Young-diagram inequalities for an SU(3) strip with four sites, one pentagon and two hexagons per cell

For each n ∈ ℤ, the sites aₙ, bₙ, cₙ and dₙ have three states (colours), P swaps two sites, and

H = Σₙ [P(aₙ, cₙ) + P(aₙ, dₙ) + P(dₙ, cₙ₊₁) + P(bₙ, aₙ₊₁) + P(cₙ, bₙ₊₁) + P(bₙ, bₙ₊₁)].

Bound the ground-state energy per cell, e, in exact rationals.

Bounds are rounded outwards (lower ones down, upper ones up), but values after ≈ are rounded to the nearest. The gap and percentages come from the printed bounds.

Averaged over n, let x = ⟨P(aₙ, cₙ)⟩, y = ⟨P(aₙ, dₙ) + P(dₙ, cₙ₊₁)⟩/2, z = ⟨P(bₙ, aₙ₊₁) + P(cₙ, bₙ₊₁)⟩/2 and u = ⟨P(bₙ, bₙ₊₁)⟩, so that e = x + 2y + 2z + u. A block here is two groups of sites, with one coupling inside each and one between them. The sum P(A) of all swaps in a group equals Σ(column − row) over the boxes of its Young diagram, which has at most three rows and is written by row lengths. The swaps across are P(A; B) = P(A ∪ B) − P(A) − P(B), and α⊗β → γ gives the diagrams of A, B and A ∪ B. A block's lowest level, averaged over its images under the lattice's symmetries, is a linear inequality on the means, and a linear program combines these.

Single bonds give x ≥ −1, y ≥ −1, z ≥ −1 and u ≥ −1, so e ≥ −1 − 2 − 2 − 1 = −6. Such blocks of three gain nothing in x, y, z and u alone.

Blocks of four sites:
- P(b₁, c₂, d₂; a₂) is least for [21]⊗[1] → [211], at −2 − 0 = −2, so x + y + z ≥ −2 (the last optimum had −3).
- P(b₁, c₁, a₃; b₂) is least for [21]⊗[1] → [211], at −2 − 0 = −2, so 2z + u ≥ −2 (was −3).
- P(b₁, c₁, b₃; b₂) is least for [21]⊗[1] → [211], at −2 − 0 = −2, so z + 2u ≥ −2 (was −3).
Then e = (x + y + z) + y + (1/3)(2z + u) + (1/3)(z + 2u) ≥ −2 − 1 − 2/3 − 2/3 = −13/3 ≈ −4.3333. An optimal point is x = −1/3, y = −1, z = −2/3, u = −2/3.

Blocks of five sites:
- P(b₁, c₁, a₃, b₃; b₂) is least for [22]⊗[1] → [221], at −2 − 0 = −2, tied with [31]⊗[1] → [311], so z + u ≥ −1 (was −4/3).
Then e = (x + y + z) + y + (z + u) ≥ −2 − 1 − 1 = −4. An optimal point is x = 0, y = −1, z = −1, u = 0. Such blocks of six gain nothing in x, y, z and u alone.

All two-group blocks of up to six among nine consecutive sites (ordered a₁, b₁, c₁, d₁, a₂, …), with 20 unknowns, give e ≥ −3.9706 from 19 inequalities, a separate certificate that is not printed.

From above, take products of antisymmetrized blocks. A swap is −1 inside one, and between blocks its mean is the chance of equal colours. Periods of 1, 2 and 3 cells were searched.
- Single sites, repeated every two cells: give colour 1 to a₁, b₁, d₂, colour 2 to c₁, d₁, a₂ and colour 3 to b₂, c₂. Then x = 0, y = 0, z = 0 and u = 0, so e ≤ 0.
- Pairs, repeated every two cells: antisymmetrize a₁d₁ in colours {1, 2}, c₁b₂ in colours {2, 3} and a₂c₂ in colours {2, 3}; give colour 1 to b₁, d₂. Then x = (1/4 − 1)/2 = −3/8, y = (−1 + 2×0 + 1/4)/4 = −3/16, z = (2×0 + 1/4 − 1)/4 = −3/16 and u = 0, so e ≤ −9/8 = −1.125.
- Up to three sites, repeated every three cells: antisymmetrize a₁c₁d₁ in a singlet, b₁a₂d₂ in a singlet, b₂c₂b₃ in a singlet and a₃c₃d₃ in a singlet. Then x = (−2×1 + 1/3)/3 = −5/9, y = (−3×1 + 3×1/3)/6 = −1/3, z = (−2×1 + 4×1/3)/6 = −1/9 and u = (2×1/3 − 1)/3 = −1/9, so e ≤ −14/9 ≈ −1.5556.

Numerically, weighted clusters of 9 sites certify e ≥ −3.795 (0.4 s for the best cluster tried), and a matrix-product state of bond dimension 32 certifies e ≤ −2.556 (5 s). The gap between the rational bounds −3.9706 (from all two-group blocks) and −14/9 is 2.42, about 53% of the best upper bound's depth below the infinite-temperature energy of 2.

The matrix-product state has x = −0.445, y = −0.567, z = −0.357 and u = −0.265 (uncertified).

With coupling J on the u bonds, e = x + 2y + 2z + Ju. Leaving out the uncoupled pairs, the inequalities above give:

J | optimal x, y, z, u | e ≥
0 to 1 | 0, −1, −1, 0 | −4
1 to 4 | −1, −1, 0, −1 | −3 − J